Kambe's coupling scheme for a Heisenberg magnet on a triangle with a tail

Site i has spin sᵢ and spin vector Sᵢ (ħ = 1). Find the lowest eigenvalue E₀, and the fields h at which the magnetization jumps when −hΣᵢ Sᵢᶻ is added, for
  (a) H = 3S₁·S₄ − 2S₂·S₃ + 3S₂·S₄ + 3S₃·S₄, with spin 3/2 on sites 1 and 4; 2 on sites 2 and 3
  (b) H = S₁·S₄ + 3S₂·S₃ + S₂·S₄ + S₃·S₄, with all spins 1/2
  (c) H = S₁·S₄ + S₂·S₃ + S₂·S₄ + S₃·S₄, with all spins 1
  (d) H = 2S₁·S₄ + 3S₂·S₃ + 2S₂·S₄ + 2S₃·S₄, with spin 1/2 on sites 1, 2 and 3; 5/2 on site 4

(a) Let A = S₂ + S₃, B = S₁ + A, S = B + S₄. Then
  H = −2S₂·S₃ + 3B·S₄ = −A² − (3/2)B² + (3/2)S² + 51/8.
These squares commute, a group of spin p has the square p(p + 1), and only the triangle rule ties their spins. For each spin of each group, keep the least sum of the terms within it, with the spins of its two parts that reach it:
  For A, spin 0 gives 0; 1 gives −2; 2 gives −6; 3 gives −12; 4 gives −20
  For B, spin 1/2 from (3/2, 2) gives −6 − 9/8 = −57/8; 3/2 from (3/2, 3) gives −12 − 45/8 = −141/8; 5/2 from (3/2, 4) gives −20 − 105/8 = −265/8; 7/2 from (3/2, 4) gives −20 − 189/8 = −349/8; 9/2 from (3/2, 4) gives −20 − 297/8 = −457/8; 11/2 from (3/2, 4) gives −20 − 429/8 = −589/8
  For S, spin 0 from (3/2, 3/2) gives −141/8; 1 from (5/2, 3/2) gives −265/8 + 3 = −241/8; 2 from (7/2, 3/2) gives −349/8 + 9 = −277/8; 3 from (9/2, 3/2) gives −457/8 + 18 = −313/8; 4 from (11/2, 3/2) gives −589/8 + 30 = −349/8; 5 from (11/2, 3/2) gives −589/8 + 45 = −229/8; 6 from (11/2, 3/2) gives −589/8 + 63 = −85/8; 7 from (11/2, 3/2) gives −589/8 + 84 = 83/8

So E₀ = −349/8 + 51/8 = −149/4, at total spin 4. Minimizing each square separately would give −269/4, 81% too low. The slopes of the lower convex hull of the last line are the fields: the magnetization jumps to 5 at h = 15, to 6 at h = 18 and to 7 at h = 21.

(b) With the same groups,
  H = 3S₂·S₃ + B·S₄ = (3/2)A² − (1/2)B² + (1/2)S² − 21/8.
The least partial sums are
  For A, spin 0 gives 0; 1 gives 3
  For B, spin 1/2 from (1/2, 0) gives −3/8; 3/2 from (1/2, 1) gives 3 − 15/8 = 9/8
  For S, spin 0 from (1/2, 1/2) gives −3/8; 1 from (1/2, 1/2) gives −3/8 + 1 = 5/8; 2 from (3/2, 1/2) gives 9/8 + 3 = 33/8

So E₀ = −3/8 − 21/8 = −3, at total spin 0. Minimizing each square separately would give −9/2, 50% too low. The magnetization jumps to 1 at h = 1 and to 2 at h = 7/2.

(c) With the same groups,
  H = S₂·S₃ + B·S₄ = (1/2)A² − (1/2)B² + (1/2)S² − 3.
The least partial sums are
  For A, spin 0 gives 0; 1 gives 1; 2 gives 3
  For B, spin 0 from (1, 1) gives 1; 1 from (1, 0) gives −1; 2 from (1, 1) gives 1 − 3 = −2; 3 from (1, 2) gives 3 − 6 = −3
  For S, spin 0 from (1, 1) gives −1; 1 from (2, 1) gives −2 + 1 = −1; 2 from (3, 1) gives −3 + 3 = 0; 3 from (3, 1) gives −3 + 6 = 3; 4 from (3, 1) gives −3 + 10 = 7

So E₀ = −1 − 3 = −4, at total spin 0 or 1. Minimizing each square separately would give −9, 125% too low. The magnetization jumps to 2 at h = 1, to 3 at h = 3 and to 4 at h = 4.

(d) With the same groups,
  H = 3S₂·S₃ + 2B·S₄ = (3/2)A² − B² + S² − 11.
The least partial sums are
  For A, spin 0 gives 0; 1 gives 3
  For B, spin 1/2 from (1/2, 0) gives −3/4; 3/2 from (1/2, 1) gives 3 − 15/4 = −3/4
  For S, spin 1 from (3/2, 5/2) gives −3/4 + 2 = 5/4; 2 from (1/2, 5/2) gives −3/4 + 6 = 21/4; 3 from (1/2, 5/2) gives −3/4 + 12 = 45/4; 4 from (3/2, 5/2) gives −3/4 + 20 = 77/4

So E₀ = 5/4 − 11 = −39/4, at total spin 1. Minimizing each square separately would give −51/4, 31% too low. The magnetization jumps to 2 at h = 4, to 3 at h = 6 and to 4 at h = 8.